Matching powers in a factorization for a Morse-like well

(a) A particle on the line has H = −d²/dx² + V with V = (1/4)e^(−4x) − e^(−3x) − e^(−2x) + 3e^(−x) (ħ²/2m = 1). E₀ is its lowest energy. Choose the factorization so as to cancel as much of V as possible. Does it give E₀ exactly?
(b) As in (a), with V = e^(−4x) − 2e^(−3x) − 3e^(−2x) + 3e^(−x).
(c) As in (a), with V = 4e^(−4x) − 4e^(−3x) − 7e^(−2x) + 3e^(−x).

Bounds are rounded outwards (lower ones down, upper ones up). Percentages come from the rounded numbers as printed.

(a) Put y = e^(−x) > 0, so that y′ = −y and V = y⁴/4 − y³ − y² + 3y.

For real W(x), integrating ‖ψ′ + Wψ‖² by parts gives H = A†A + U, with A = d/dx + W and U = V + W′ − W². As A†A ≥ 0, E₀ ≥ inf U, and a number lies under U if the difference can be written with no negative term. Take W = ay² + by + k, and cancel the coefficients in U of
  y⁴: 1/4 − a² = 0, take a = −1/2
  y³: −2ab − 1 = b − 1 = 0, so b = 1
  y²: −2ak − b² − 2a − 1 = k − 1 = 0, so k = 1

With W = −y²/2 + y + 1,
  W′ = y² − y and W² = y⁴/4 − y³ + 2y + 1
  U = −1
is constant. A annihilates χ = exp(−∫W), and W runs from −∞ to 1, so χ decays at both ends. So E₀ = −1 exactly.

For comparison: take ψ = φ = y⁵ e^(−2y), so that ψ′/φ = 2y − 5. Averaging over the normalized φ², ⟨yⁿ⁺¹⟩/⟨yⁿ⟩ = (n + 10)/4, so ⟨y⟩ = 5/2, ⟨y²⟩ = 55/8, ⟨y³⟩ = 165/8 and ⟨y⁴⟩ = 2145/32. Then
  kinetic = ⟨4y² − 20y + 25⟩ = 55/2 − 50 + 25 = 5/2
  potential = ⟨y⁴/4 − y³ − y² + 3y⟩ = 2145/128 − 165/8 − 55/8 + 15/2 = −415/128
and E₀ ≤ 5/2 − 415/128 = −95/128 < −0.74. That is too high by 26% of the binding energy.

(b) Put y = e^(−x) > 0, so that y′ = −y and V = y⁴ − 2y³ − 3y² + 3y.

Take W = ay² + by + k, and cancel the coefficients in U of
  y⁴: 1 − a² = 0, take a = −1
  y³: −2ab − 2 = 2b − 2 = 0, so b = 1
  y²: −2ak − b² − 2a − 3 = 2k − 2 = 0, so k = 1

With W = −y² + y + 1,
  W′ = 2y² − y and W² = y⁴ − 2y³ − y² + 2y + 1
  U = −1
is constant. A annihilates χ = exp(−∫W), and W runs from −∞ to 1, so χ decays at both ends. So E₀ = −1 exactly.

For comparison: take ψ = φ = y^(7/2) e^(−5y/2), so that ψ′/φ = 5y/2 − 7/2. Averaging over the normalized φ², ⟨yⁿ⁺¹⟩/⟨yⁿ⟩ = (n + 7)/5, so ⟨y⟩ = 7/5, ⟨y²⟩ = 56/25, ⟨y³⟩ = 504/125 and ⟨y⁴⟩ = 1008/125. Then
  kinetic = ⟨25y²/4 − 35y/2 + 49/4⟩ = 14 − 49/2 + 49/4 = 7/4
  potential = ⟨y⁴ − 2y³ − 3y² + 3y⟩ = 1008/125 − 1008/125 − 168/25 + 21/5 = −63/25
and E₀ ≤ 7/4 − 63/25 = −77/100 = −0.77. That is too high by 23% of the binding energy.

(c) Put y = e^(−x) > 0, so that y′ = −y and V = 4y⁴ − 4y³ − 7y² + 3y.

Take W = ay² + by + k, and cancel the coefficients in U of
  y⁴: 4 − a² = 0, take a = −2
  y³: −2ab − 4 = 4b − 4 = 0, so b = 1
  y²: −2ak − b² − 2a − 7 = 4k − 4 = 0, so k = 1

With W = −2y² + y + 1,
  W′ = 4y² − y and W² = 4y⁴ − 4y³ − 3y² + 2y + 1
  U = −1
is constant. A annihilates χ = exp(−∫W), and W runs from −∞ to 1, so χ decays at both ends. So E₀ = −1 exactly.

For comparison: take ψ = φ = y⁴ e^(−4y), so that ψ′/φ = 4y − 4. Averaging over the normalized φ², ⟨yⁿ⁺¹⟩/⟨yⁿ⟩ = (n + 8)/8, so ⟨y⟩ = 1, ⟨y²⟩ = 9/8, ⟨y³⟩ = 45/32 and ⟨y⁴⟩ = 495/256. Then
  kinetic = ⟨16y² − 32y + 16⟩ = 18 − 32 + 16 = 2
  potential = ⟨4y⁴ − 4y³ − 7y² + 3y⟩ = 495/64 − 45/8 − 63/8 + 3 = −177/64
and E₀ ≤ 2 − 177/64 = −49/64 < −0.7656. That is too high by 23% of the binding energy.